Ranking 4 shapes of H₆⁵⁺

Shape I: Sites 1–6 are fixed in the xy plane at (0,0), (2,0), (3,1), (4,2), (6,2) and (8,2), with x in units of 0.7 and y in units of 0.7√3.
Shape II: Sites 1–6 are fixed in the xy plane at (0,0), (1,1), (3,1), (4,0), (5,1) and (7,1), with x in units of 0.7 and y in units of 0.7√3.
Shape III: Sites 1–6 are fixed in the xy plane at (0,0), (0,2), (1,1), (2,0), (2,2) and (3,3), with x in units of 0.7 and y in units of 0.7√3.
Shape IV: Sites 1–6 are fixed in the xy plane at (0,0), (1,1), (2,0), (2,2), (3,1) and (5,1), with x in units of 0.7 and y in units of 0.7√3.
Each site holds a proton. An electron in ℝ³ has H = −½Δ − Σ Zᵢ/rᵢ in atomic units, Zᵢ being the 6 charges and rᵢ its distances to them. How do I, II, III and IV rank by the ground energy E, and by E + U with the nuclear repulsion U?

Bounds are rounded outwards (lower ones down, upper ones up). Differences and the percentage come from the printed bounds.

First, each one's point group, its repulsion, and the upper bound from an atomic orbital exp(−Zᵢrᵢ) on the best site:
I (Cs): U = 5/1.4 + 2/√5.88 + 2/2.8 + 3/√13.72 + 2/√23.52 + 1/√37.24 is in [6.4966, 6.4967]. Site 3 feels the potential 2/1.4 + 2/2.42 + 1/3.70 ≈ 2.53, and gives E ≤ −2.79.
II (Cs): U = 6/1.4 + 3/√5.88 + 3/2.8 + 1/√13.72 + 1/4.2 + 1/√25.48 is in [7.3004, 7.3005]. Site 3 feels the potential 3/1.4 + 1/2.42 + 1/2.8 ≈ 2.91, and gives E ≤ −3.08.
III (Cs): U = 7/1.4 + 3/√5.88 + 3/2.8 + 1/√13.72 + 1/4.2 is in [7.8166, 7.8167]. Site 3 feels the potential 4/1.4 + 1/2.8 ≈ 3.21, and gives E ≤ −3.29.
IV (Cs): U = 8/1.4 + 4/√5.88 + 2/2.8 + 1/√13.72 is in [8.3481, 8.3482]. Site 5 feels the potential 4/1.4 + 1/2.42 ≈ 3.27, and gives E ≤ −3.34.

By Lieb's monotonicity theorem, E can't fall if none of the 15 distances shrinks.
E(II) ≤ E(I): going from one to the other stretches R₁₄ from 2.8 to 3.70, R₁₅ from 3.70 to 4.85, R₁₆ from 5.05 to 6.10, R₂₄ from 2.42 to 2.8, R₂₅ from 2.8 to 3.70, R₂₆ from 4.2 to 4.85 and 3 more.
E(III) ≤ E(II): sending III's sites 1–6 to II's 2, 4, 3, 1, 5, 6 stretches R₃₄ from 1.4 to 2.42, R₄₅ from 2.42 to 3.70 and R₄₆ from 3.70 to 5.05.
E(IV) ≤ E(III): sending IV's sites 1–6 to III's 4, 3, 1, 2, 5, 6 stretches R₃₅ from 1.4 to 2.8 and R₃₆ from 2.42 to 4.2.

Write E = −k²/2. Relative to −½Δ + k²/2, each k/rᵢ has the eigenvalue 1/n on the nth shell of Sturmians (hydrogen orbitals with exponent k) about its site. Raising these to 1/(N+1) past shell N can only strengthen the attraction, and dropping them only weaken it, so finite matrices enclose E (Birman–Schwinger). The table has these enclosures, and how many of the 6 pairs they order.
N | I | II | III | IV | by E | by E+U | time
2 | [−4.01, −1.95] | [−4.18, −2.30] | [−4.25, −2.47] | [−4.36, −2.70] | 0 | 0 | 0.2 s
4 | [−3.20, −2.68] | [−3.54, −3.16] | [−3.71, −3.42] | [−3.92, −3.70] | 3 | 4 | 0.2 s
6 | [−3.10, −2.97] | [−3.480, −3.414] | [−3.664, −3.615] | [−3.886, −3.851] | 6 | 6 | 0.3 s
8 | [−3.075, −3.037] | [−3.470, −3.448] | [−3.657, −3.639] | [−3.880, −3.866] | 6 | 6 | 1.1 s
10 | [−3.069, −3.052] | [−3.467, −3.455] | [−3.6535, −3.6449] | [−3.8775, −3.8702] | 6 | 6 | 4.3 s

With the best bounds above, the differences in E are III − IV in [0.216, 0.233], II − III in [0.177, 0.199] and I − II in [0.386, 0.415]. So IV < III < II < I. The widest enclosure is 2.1% of the least difference between IV and I, 0.8012. The differences in E + U are II − I in [0.388, 0.418], III − II in [0.317, 0.339] and IV − III in [0.298, 0.315]. So I < II < III < IV.